Partition function of an Ising spin glass on a 3×6 cylinder

Spins σ = ±1 on sites a to r have H = −ΣJσσ′ over 33 bonds.
J = 1: ab, ag, bc, bh, cd, de, ek, fr, gm, hi, io, jk, kl, lr, pq, qr
J = −1: am, bn, ci, co, dj, dp, ef, eq, fl, gh, hn, ij, jp, kq, mn, no, op
Bound ln Z at kT = 2.

Bounds are rounded outwards (lower ones down, upper ones up), and the gaps between them come from the printed numbers.

As a trial state, keep only the tree ab, ag, bn, co, dp, ef, eq, fr, hi, hn, ij, io, jk, kl, kq, mn, pq. Correlations multiply along it, with t = tanh(1/2) = 0.4621, so the other bonds' J⟨σσ⟩ are: am via bn, −t³; bc via nhio, −t⁵; bh via n, t²; cd via oijkqp, t⁷; ci via o, t²; de via pq, t³; dj via pqk, −t⁴; ek via q, t²; fl via eqk, t⁴; gh via abn, −t⁴; gm via abn, t⁴; jp via kq, t³; lr via kqef, −t⁵; no via hi, t³; op via ijkq, −t⁵; qr via ef, t³. Gibbs–Bogoliubov adds (3t² + 3t³ − 3t⁵ + t⁷)/T to 18 ln 2 + 17 ln cosh(1/2), so ln Z ≥ 14.957. Retuning the tree's correlations gives 15.310, with eq moving most, to −0.87.

If a random tree contains each bond with probability ρ, then H is the mean of tree models with couplings J/ρ, and convexity bounds ln Z from above. With the two trees
ab, bh, bn, cd, dj, eq, fr, gh, gm, hi, io, jp, kl, kq, op, pq, qr
ag, am, bc, ci, co, de, dp, ef, ek, fl, hn, ij, jk, kq, lr, mn, no
equally likely, ln Z ≤ 18 ln 2 + 16 ln cosh(1) + ln cosh(1/2) ≤ 19.538. Over all 20,908,800 spanning trees, ρ is the effective resistance: about 0.44 on ci, co, dj, dp, io, jp; 218/495 on bh, bn, ek, eq, hn, kq; about 0.53 on ag, am, fl, fr, gm, lr; 31/55 on cd, ij, op; 149/264 on bc, de, hi, jk, no, pq; about 0.58 on ab, ef, gh, kl, mn, qr. The unrounded values give 19.523.

Any n sites can hold Σρ ≤ n − 1, and within that limit the best ρ evens out |J|/ρ. The densest part is the whole graph, with Σ|J| = 33 for 17 tree bonds. So ln Z ≤ 18 ln 2 + 17 ln cosh(33/34) ≤ 19.474, whatever the signs.

Splitting Z by the relative signs of some spins merges them into one, which feels the sum of their fields. Each line bounds one branch's ln Z with its own best ρ, after any constant ΣJσσ′/T among the merged spins.
c = j: field b − 2i + k − o − p; 17 ln 2 + 9 ln cosh(1) + 7 ln cosh(13/14) ≤ 18.351
c = −j: field b + 2d − k − o + p; 17 ln 2 + 9 ln cosh(1) + 7 ln cosh(13/14) ≤ 18.351
c = j = p: field b − d − 2i + k − 2o + q; −1/2 + 16 ln 2 + 2 ln cosh(5/4) + 6 ln cosh(1) + 7 ln cosh(13/14) ≤ 17.1280
c = j = −p: field b + d − 2i + k − q; 1/2 + 16 ln 2 + ln cosh(1) + 14 ln cosh(13/14) ≤ 17.3511
c = −j = p: field b + d − k − 2o + q; 1/2 + 16 ln 2 + ln cosh(1) + 14 ln cosh(13/14) ≤ 17.3511
c = −j = −p: field b + 3d − k − q; −1/2 + 16 ln 2 + ln cosh(3/2) + 6 ln cosh(1) + 5 ln cosh(9/10) + 2 ln cosh(3/4) + ln cosh(1/2) ≤ 16.4843
The table sums Z over these branches and those of further splits, giving each its own retuned tree for the lower bound. The spins are picked greedily for the upper bound, in an untimed search. Gaps are relative to ln Z − 18 ln 2, which by enumeration is 3.704.
spins merged | ln Z ≥ | ln Z ≤ | gap | time
cj | 15.327 | 19.045 | 100% | 0.2 s
cjp | 15.496 | 18.521 | 82% | 0.4 s
cjpe | 15.642 | 18.086 | 66% | 0.6 s
cjpeh | 15.759 | 17.875 | 57% | 1 s
cjpehm | 15.920 | 17.505 | 43% | 2 s
cjpehma | 15.959 | 17.168 | 33% | 3 s
cjpehman | 16.011 | 16.930 | 25% | 6 s

Of six rings of 3 bonds, agm, djp and flr are frustrated; of 15 rings of 4 bonds, 10 are frustrated. Enumeration gives the levels −21 (×8), −19 (×82), −17 (×364), −15 (×1088), … and ln Z = 16.181. Bethe's choice ρ = 1 gives 16.440. At other temperatures, without branching, ln Z is bounded as follows.
T | tree ≥ | exact | reweighted ≤
8 | 12.61 | 12.73 | 12.98
4 | 13.07 | 13.48 | 14.41
1 | 23.51 | 24.39 | 34.04
1/2 | 43.55 | 44.26 | 66.71